Bounds on the addition energy of a ring of 7 sites in the Hubbard model

The seven sites have one orbital each, and the seven bonds are 1–2–…–7 and 1–7. The Hamiltonian is H = −t Σ hᵢⱼ + U Σ nᵢ↑nᵢ↓, where hᵢⱼ = Σσ (c†ᵢσ cⱼσ + h.c.) hops along a bond. Here t = −1 and U = 3, so energies are in units of |t|.

E(N) is the lowest energy of this finite lattice model with N electrons and any spin. We bound Δ = E(5) + E(3) − 2E(4).

Bounds are rounded outwards (lower ones down, upper ones up). Differences and percentages come from the printed numbers.

The one-electron levels are −1.802 (twice), −0.445 (twice), 1.247 (twice) and 2, so four free electrons close a shell below a gap of 1.357.

energy | N = 3 | N = 4 | N = 5 | second difference
free electrons | −5.406 | −7.208 | −7.653 | 1.357
least interaction energy | 0 | 0 | 0 | 0
best determinant found (upper bounds) | −4.642 | −5.493 | −5.164 | 1.180
numerical eigenvector (upper bounds) | −4.901 | −6.044 | −5.828 | 1.359

The numerical eigenvectors have spins 1/2, 0 and 1/2. To prove Δ > 0, lower bounds on E(3) and E(5) must add up to more than 2×(−6.044) = −12.088. For each N we minimize ⟨H⟩ over moments for which ⟨A†B⟩ is a positive semidefinite matrix and ⟨A†(Σnᵢ − N)⟩ = 0, averaging over the 14 permutations of the sites that preserve H, and verify the dual solution in interval arithmetic. For N = 3 and 5 every multiplet has a member with total Sᶻ = ½, so that is fixed too. Operators that lead to an impossible sector are set to annihilate the state. Rung 0 draws A and B from 1, cᵢσ, nᵢ, nᵢ↑nᵢ↓, cᵢ↑cᵢ↓ and the spins Sᵢ, and each later rung adds a family, all together with adjoints, spin-rotated images and i ↔ j.

rung | added | most moments | seconds | E(3) ≥ | E(4) ≥ | E(5) ≥ | Δ ≥ | Δ ≤
0 | – | 33 | 0.1 | −5.406 | −7.208 | −7.653 | −0.971 | 3.687
1 | nᵢ↓cᵢ↑ on the 7 sites | 45 | 0.2 | −5.131 | −6.326 | −6.541 | 0.416 | 1.923
2 | Sᶻᵢcⱼ↑ + S⁻ᵢcⱼ↓ on the 7 bonds | 84 | 0.3 | −5.040 | −6.141 | −6.142 | 0.906 | 1.553
3 | Sᶻᵢcₖ↑ + S⁻ᵢcₖ↓ on the 7 pairs i, k two bonds apart | 147 | 0.4 | −5.008 | −6.107 | −6.053 | 1.027 | 1.485
4 | c†c and cc on all 21 pairs (the D, Q and G conditions) | 262 | 1.6 | −4.904 | −6.077 | −5.946 | 1.238 | 1.425
5 | nᵢcⱼ↑ on the 7 bonds | 322 | 2.1 | −4.904 | −6.074 | −5.942 | 1.242 | 1.419
6 | c†ⱼ↓cᵢ↑cᵢ↓ on the 7 bonds | 397 | 2.8 | −4.904 | −6.067 | −5.922 | 1.262 | 1.405
7 | the spin-½ parts of c†cc, one factor per site, on the 7 connected triples | 697 | 7.7 | −4.904 | −6.054 | −5.891 | 1.293 | 1.379

Rung 1 is the first to prove Δ > 0. By the last, four electrons are favoured over both 3 and 5 for every chemical potential between −6.044 + 4.904 = −1.140 and −5.891 + 6.044 = 0.153. Rung 4 shows that the determinants' 1.180 is too low. The last brackets on the three energies are 0.003, 0.010 and 0.063 wide, which makes that on Δ 0.086 wide, or 6.3% of the trial states' |Δ|.

Rung 7 gives these bounds when it is told less about the sector.

rung 7 with | E(3) ≥ | E(4) ≥ | E(5) ≥ | Δ ≥ | Δ ≤
no condition on Sᶻ | −4.936 | −6.054 | −5.926 | 1.226 | 1.379
only ⟨Σnᵢ⟩ = N | −4.940 | −6.054 | −5.928 | 1.220 | 1.379

These are some of the last rung's uncertified moments, with the symmetry-averaged trial states' in brackets.

moment | N = 3 | N = 4 | N = 5
⟨n₁⟩ | 0.429 (0.429) | 0.571 (0.571) | 0.714 (0.714)
Σ⟨nᵢ↑nᵢ↓⟩ | 0.089 (0.090) | 0.243 (0.250) | 0.364 (0.403)

Around other electron numbers, rung 7 gives:

N | E(N) ≥ | E(N) ≤ | Δ ≥ | trial Δ | Δ ≤
2 | −3.604 | −3.603 | – | – | –
3 | −4.904 | −4.901 | 0.144 | 0.155 | 0.161
4 | −6.054 | −6.044 | 1.293 | 1.359 | 1.379
5 | −5.891 | −5.828 | 0.031 | 0.139 | 0.265
6 | −5.571 | −5.473 | 0.351 | 0.512 | 0.708
7 | −4.704 | −4.606 | 0.563 | 0.685 | 0.881
8 | −3.078 | −3.054 | – | – | –